Counting the bound states of a sech-type well in three-dimensional hyperbolic space

(a) A particle in three-dimensional hyperbolic space of curvature −1 has H = −∇² + V with V = −4 sech²r − 4 sech⁶r (ħ²/2m = 1), where r is the distance from a fixed point. How many levels E₀ < E₁ < … lie below the continuum among radial states? Also enclose the highest of them.
(b) As in (a), with V = −4 sech²r − 8 sech⁶r.

Bounds are rounded outwards (lower ones down, upper ones up). Gaps and percentages come from the rounded numbers as printed.

(a) All levels below are those among radial states. Here ∇²ψ = ψ″ + 2ψ′ coth r, with weight sinh²r. Put y = sech²r ∈ (0, 1], so that y′ = −2y tanh r, tanh²r = 1 − y and V = −4y − 4y³. The continuum starts at 1, which is also the min–max value of any level that doesn't exist.

The Pöschl–Teller potential V₀ = −12y has levels eₙ = 1 − (2 − 2n)² for n < 1, and a continuum from 1. Since
  V − V₀ = 8y − 4y³ = y(1 − y)(4 + 4y) + 4y ≥ 0
min–max gives E₁ ≥ 1. So there is at most one level among radial states.

The state ψ = (sech r)^a has ⟨yⁿ⁺¹⟩/⟨yⁿ⟩ = 2(a + n − 1)/(2a + 2n + 1), and kinetic energy 3a²/(2a + 1). So ⟨H⟩ = 3a²/(2a + 1) − 8(a − 1)/(2a + 1) − 32a(a + 1)(a − 1)/((2a + 1)(2a + 3)(2a + 5)), which has a minimum near a = 2.09, and a = 2 gives E₀ ≤ 12/5 − 8/5 − 64/105 = 4/21 < 0.191. That is below 1, so the count among radial states is exactly one.

For real W(r), integrating ‖ψ′ + Wψ‖² by parts gives H = A†A + U, with A = d/dr + W and U = V + div W − W², where div W = W′ + 2W coth r. As A†A ≥ 0, E₀ ≥ inf U, and a number lies under U if the difference can be written with no negative term. With W = (a + by) tanh r, U = 2a − a² + (a² − 2ab + a − 4)y + (2ab − b² + 3b)y² + (b² − 4)y³, and inf U is largest near a = 1.80 and b = 0.896. For W = (15/8 + 13y/16) tanh r,
  div W = 15/4 + 15y/8 + 39y²/16 and W² = 225/64 − 15y/32 − 611y²/256 − 169y³/256
  U = 15/64 − 53y/32 + 1235y²/256 − 855y³/256
  U − 1/16 = 11/64 − 53y/32 + 1235y²/256 − 855y³/256 = (1 − y)[(855/256)(y − 2/9)² + 1/144] ≥ 0
so E₀ ≥ 1/16 > 0.062.

So 0.062 ≤ E₀ ≤ 0.191, a gap of 16% of its binding energy (0.828). Numerically (uncertified) E₀ ≈ 0.1725. On the same scale the lower bound misses it by 13%, and the upper by 2.2%.

(b) Put y = sech²r ∈ (0, 1], so that y′ = −2y tanh r, tanh²r = 1 − y and V = −4y − 8y³.

The Pöschl–Teller potential V₀ = −12y has levels eₙ = 1 − (2 − 2n)² for n < 1, and a continuum from 1. Since
  V − V₀ = 8y − 8y³ = y(1 − y)(8 + 8y) ≥ 0
min–max gives E₁ ≥ 1. So there is at most one level among radial states.

Take ψ = (1 + y/2)φ with φ = (sech r)^(5/2), so that ψ′/φ = (−5/2 − 9y/4) tanh r. Averaging over the normalized φ², ⟨yⁿ⁺¹⟩/⟨yⁿ⟩ = (2n + 3)/(2(n + 3)), so ⟨y⟩ = 1/2, ⟨y²⟩ = 5/16, ⟨y³⟩ = 7/32, ⟨y⁴⟩ = 21/128 and ⟨y⁵⟩ = 33/256. Then
  norm = ⟨1 + y + y²/4⟩ = 1 + 1/2 + 5/64 = 101/64
  kinetic = ⟨25/4 + 5y − 99y²/16 − 81y³/16⟩ = 25/4 + 5/2 − 495/256 − 567/512 = 2923/512
  potential = ⟨−4y − 4y² − 9y³ − 8y⁴ − 2y⁵⟩ = −2 − 5/4 − 63/32 − 21/16 − 33/128 = −869/128
and E₀ ≤ (2923/512 − 869/128)/(101/64) = −553/808 < −0.684. That is below 1, so the count among radial states is exactly one.

With W = (a + by) tanh r, U = 2a − a² + (a² − 2ab + a − 4)y + (2ab − b² + 3b)y² + (b² − 8)y³, and inf U is largest near a = 2.00 and b = 1.72. For W = (2 + 7y/4) tanh r,
  div W = 4 + 2y + 21y²/4 and W² = 4 + 3y − 63y²/16 − 49y³/16
  U = −5y + 147y²/16 − 79y³/16
  U + 17/20 = 17/20 − 5y + 147y²/16 − 79y³/16 = (y − 2/5)²(417/80 − 79y/16) + (1/40)(y − 4/5)² ≥ 0
so E₀ ≥ −17/20 = −0.85.

So −0.850 ≤ E₀ ≤ −0.684, a gap of 9.8% of its binding energy (1.70). Numerically (uncertified) E₀ ≈ −0.6978. On the same scale the lower bound misses it by 9.0%, and the upper by 0.81%.